Temple's inequality for a linear rotor in an axial field

(a) A linear rotor has H = L² + V with V = −2 cos θ + (1/4) cos³θ, in units of its rotational constant. E₀ is its lowest energy. Enclose E₀ from the mean and variance of H in simple states, with a proved bound on the next level.
(b) As in (a), with V = −2 cos θ + (1/2) cos³θ.

Bounds are rounded outwards (lower ones down, upper ones up), and energy variances are rounded up. Gaps and percentages come from the rounded numbers as printed.

(a) The ground state has no node, so work among functions of θ alone. Here ∇²ψ = ψ″ + ψ′ cot θ, with weight sin θ. With c = cos θ ∈ [−1, 1], V = c³/4 − 2c.

Let E₁ be the next level in this sector. Without V, level n is n(n + 1). Since
  V + 7/4 = c³/4 − 2c + 7/4 = (1 − c)[(1 − c)(c/4 + 1/2) + 5/4] ≥ 0
min–max gives E₁ ≥ 2 − 7/4 = 1/4.

If E₁ ≥ ρ, then (H − E₀)(H − ρ) ≥ 0, so a state of mean energy η < ρ and variance σ² gives Temple's bounds η − σ²/(ρ − η) ≤ E₀ ≤ η. Take ρ = 1/4.

For ψ = 1 + 3c/5, Hψ = 3c⁴/20 + c³/4 − 6c²/5 − 4c/5. Averaging over the normalized measure, ⟨cⁿ⁺²⟩/⟨cⁿ⟩ = (n + 1)/(n + 3) and odd moments vanish, so ⟨c²⟩ = 1/3, ⟨c⁴⟩ = 1/5, ⟨c⁶⟩ = 1/7 and ⟨c⁸⟩ = 1/9. Then
  ‖ψ‖² = ⟨9c²/25 + 6c/5 + 1⟩ = 3/25 + 1 = 28/25
  (ψ, Hψ) = ⟨9c⁵/100 + 3c⁴/10 − 47c³/100 − 42c²/25 − 4c/5⟩ = 3/50 − 14/25 = −1/2
  ‖Hψ‖² = ⟨9c⁸/400 + 3c⁷/40 − 119c⁶/400 − 21c⁵/25 + 26c⁴/25 + 48c³/25 + 16c²/25⟩ = 1/400 − 17/400 + 26/125 + 16/75 = 143/375
so η = (−1/2)/(28/25) = −25/56 and σ² = (143/375)/(28/25) − (25/56)² < 0.142. Thus E₀ ≥ −25/56 − 0.142/(1/4 + 25/56) > −0.65033.

For ψ = 1 + 5c/6 + 7c²/30, Hψ = 7c⁵/120 + 5c⁴/24 − 13c³/60 − 4c²/15 − c/3 − 7/15. With ⟨c¹⁰⟩ = 1/11 as well,
  ‖ψ‖² = ⟨49c⁴/900 + 7c³/18 + 209c²/180 + 5c/3 + 1⟩ = 49/4500 + 209/540 + 1 = 4718/3375
  (ψ, Hψ) = ⟨49c⁷/3600 + 7c⁶/72 + 653c⁵/3600 − 31c⁴/900 − 31c³/60 − 49c²/75 − 13c/18 − 7/15⟩ = 1/72 − 31/4500 − 49/225 − 7/15 = −6097/9000
  ‖Hψ‖² = ⟨49c¹⁰/14400 + 7c⁹/288 + 29c⁸/1600 − 437c⁷/3600 − 371c⁶/3600 − 7c⁵/90 + 19c⁴/900 + 19c³/50 + 9c²/25 + 14c/45 + 49/225⟩ = 49/158400 + 29/14400 − 53/3600 + 19/4500 + 3/25 + 49/225 = 65261/198000
so η = (−6097/9000)/(4718/3375) = −2613/5392 and σ² = (65261/198000)/(4718/3375) − (2613/5392)² < 0.000935. Thus E₀ ≥ −2613/5392 − 0.000935/(1/4 + 2613/5392) > −0.48588.

So −0.48588 ≤ E₀ ≤ −0.48460, a gap of 0.10% of the zero-point energy (1.27). Numerically (uncertified) E₀ ≈ −0.484758. On the same scale the lower bounds −0.65033 and −0.48588 miss it by 13% and 0.088%, and the upper bounds −0.44642 and −0.48460 by 3.0% and 0.012%. Weinstein's η − σ, which is first order in σ, gives only E₀ ≥ −0.51519 for the last state.

(b) With c = cos θ ∈ [−1, 1], V = c³/2 − 2c.

Without V, level n is n(n + 1). Since
  V + 3/2 = c³/2 − 2c + 3/2 = (1 − c)[(1 − c)(c/2 + 1) + 1/2] ≥ 0
min–max gives E₁ ≥ 2 − 3/2 = 1/2.

Take ρ = 1/2.

For ψ = 1 + c/2, Hψ = c⁴/4 + c³/2 − c² − c. Averaging over the normalized measure, ⟨cⁿ⁺²⟩/⟨cⁿ⟩ = (n + 1)/(n + 3) and odd moments vanish, so ⟨c²⟩ = 1/3, ⟨c⁴⟩ = 1/5, ⟨c⁶⟩ = 1/7 and ⟨c⁸⟩ = 1/9. Then
  ‖ψ‖² = ⟨c²/4 + c + 1⟩ = 1/12 + 1 = 13/12
  (ψ, Hψ) = ⟨c⁵/8 + c⁴/2 − 3c²/2 − c⟩ = 1/10 − 1/2 = −2/5
  ‖Hψ‖² = ⟨c⁸/16 + c⁷/4 − c⁶/4 − 3c⁵/2 + 2c³ + c²⟩ = 1/144 − 1/28 + 1/3 = 307/1008
so η = (−2/5)/(13/12) = −24/65 and σ² = (307/1008)/(13/12) − (24/65)² < 0.145. Thus E₀ ≥ −24/65 − 0.145/(1/2 + 24/65) > −0.53605.

For ψ = 1 + 4c/5 + c²/5, Hψ = c⁵/10 + 2c⁴/5 + c³/10 − 2c²/5 − 2c/5 − 2/5. With ⟨c¹⁰⟩ = 1/11 as well,
  ‖ψ‖² = ⟨c⁴/25 + 8c³/25 + 26c²/25 + 8c/5 + 1⟩ = 1/125 + 26/75 + 1 = 508/375
  (ψ, Hψ) = ⟨c⁷/50 + 4c⁶/25 + 11c⁵/25 + 2c⁴/5 − 3c³/10 − 4c²/5 − 18c/25 − 2/5⟩ = 4/175 + 2/25 − 4/15 − 2/5 = −296/525
  ‖Hψ‖² = ⟨c¹⁰/100 + 2c⁹/25 + 9c⁸/50 − 39c⁶/100 − 12c⁵/25 − 6c⁴/25 + 6c³/25 + 12c²/25 + 8c/25 + 4/25⟩ = 1/1100 + 1/50 − 39/700 − 6/125 + 4/25 + 4/25 = 2283/9625
so η = (−296/525)/(508/375) = −370/889 and σ² = (2283/9625)/(508/375) − (370/889)² < 0.00188. Thus E₀ ≥ −370/889 − 0.00188/(1/2 + 370/889) > −0.41825.

So −0.41825 ≤ E₀ ≤ −0.41619, a gap of 0.19% of the zero-point energy (1.08). Numerically (uncertified) E₀ ≈ −0.416463. On the same scale the lower bounds −0.53605 and −0.41825 miss it by 11% and 0.17%, and the upper bounds −0.36923 and −0.41619 by 4.4% and 0.025%. Weinstein's η − σ, which is first order in σ, gives only E₀ ≥ −0.45956 for the last state.